Electron capture from hydrogen (n = 1) into Mg¹¹⁺ (n = 7)

An electron in ℝ³ has H = −½Δ − 12/r_A − 1/r_B in atomic units, with A and B fixed R apart. In ξ = (r_A+r_B)/R and η = (r_B−r_A)/R, the level 7iσ of MgH¹²⁺ has axial angular momentum m = 0, no node in ξ and 6 nodes in η, and 8kσ has one more in η (the names are those of the united atom). How close do their energies E come for 9 ≤ R ≤ 14?

Bounds are rounded outwards (lower ones down, upper ones up). Percentages and the tables' bounds on the gap come from the printed numbers.

A's n = 7 parabolic state with n₁ = 0, n₂ = 6 has E ≈ −72/49 − 1/R − 21/(4R²) − 343/(12R³), and B's n = 1 state with n₂ = 0 has E ≈ −1/2 − 12/R. To order 1/R these uncertified curves meet at 11/(95/98) = 11.3, and with all their terms at 10.6. Their combinations have 6 + 0 = 6 or 7 nodes in η.

With E = −2p²/R², 2r_Ar_B(H−E) is the sum of X = −∂(ξ²−1)∂ + p²(ξ²−1) − 13Rξ on ξ > 1 and Y = −∂(1−η²)∂ + p²(1−η²) − 11Rη on |η| < 1. Both levels use X's lowest eigenvalue α, with Y's seventh or eighth β. Those never coincide, so 7iσ and 8kσ can't cross. As α + β grows with p and vanishes at a level, the level is above a trial energy exactly when α + β > 0 there. On Laguerre and Legendre series, X and Y are diagonal plus a sum of squares. Dropping the squares beyond a cut gives exact floors under α and β, and zeroing the coefficients beyond it gives ceilings.
At R = 11 and p = 9.9, 7iσ has α ≤ −130.7 and β ≤ 128.6, so α + β ≤ −2.1, and 8kσ has α ≥ −130.8 and β ≥ 131.6, so α + β ≥ 0.8. In Y, 98.01(1−η²) − 121.0η crests at η = −0.62 with the value 135.4, 6.9 above 7iσ's β ≈ 128.5, so the electron has to tunnel from B to A.

At 11, cuts at N Laguerre and L Legendre terms give:
N | L | 7iσ | 8kσ | apart by at least | time
2 | 11 | [−7.56, −1.56] | [−4.03, −1.23] | overlap | 8 ms
2 | 13 | [−3.34, −1.61] | [−2.96, −1.42] | overlap | 8 ms
2 | 15 | [−2.27, −1.63] | [−1.76, −1.54] | overlap | 9 ms
3 | 17 | [−1.703, −1.660] | [−1.601, −1.580] | 0.059 | 10 ms
3 | 19 | [−1.6703, −1.6669] | [−1.5882, −1.5850] | 0.0787 | 9 ms
4 | 21 | [−1.6676, −1.6674] | [−1.5856, −1.5854] | 0.0818 | 10 ms

From 9 to 14 the two trade places. The last column has each one's probability (uncertified) of being on B's side of the crest in Y's potential.
R | 7iσ | 8kσ | gap ≤ | on B
9 | [−1.88, −1.87] | [−1.65, −1.64] | 0.24 | 0.66, 0.27
10 | [−1.76, −1.75] | [−1.63, −1.62] | 0.14 | 0.55, 0.37
11 | [−1.66745, −1.66744] | [−1.58546, −1.58545] | 0.0820 | 0.23, 0.68
12 | [−1.63, −1.62] | [−1.52, −1.51] | 0.12 | 0.03, 0.88
14 | [−1.59, −1.58] | [−1.37, −1.36] | 0.23 | <0.01, 0.93

A table says nothing between its rows, but the product RE falls as R grows, by the virial theorem. So on a stretch [x, y] the gap is at least (y × 8kσ's floor at y − x × 7iσ's ceiling at x)/y. For instance,
on [12.7, 14], (12.7×1.6 − 14×1.37)/14 ≥ 0.0814;
on [11.96, 12.7], (11.96×1.625 − 12.7×1.46)/12.7 ≥ 0.0703;
on [11.52, 11.96], (11.52×1.64 − 11.96×1.517)/11.96 ≥ 0.0626;
on [11.21, 11.52], (11.21×1.655 − 11.52×1.551)/11.52 ≥ 0.0594;
on [10.94, 11.21], (10.94×1.671 − 11.21×1.573)/11.21 ≥ 0.0577;
on [10.64, 10.94], (10.64×1.693 − 10.94×1.589)/10.94 ≥ 0.0575;
on [9.5, 10.23], (9.5×1.813 − 10.23×1.62)/10.23 ≥ 0.0636;
on [9, 9.5], (9×1.87 − 9.5×1.64)/9.5 ≥ 0.131.
9 stretches prove a gap of at least 0.0500, 20 stretches (0.3 s) prove 0.0750, and 46 stretches (0.6 s) prove 0.0805. So the least gap is in [0.0805, 0.0820], which fixes it to 1.9%; its top end is 16% of hydrogen's n = 1 binding energy.

The slopes of the two series differ by 11/R² − 10.5/R³ − 85.8/R⁴ = 0.0772 at R = 11.0. With that, Landau–Zener theory (no bound) gives even odds of capture in one passage at the radial speed π(0.0820)²/(2 ln 2 × 0.0772) = 0.20.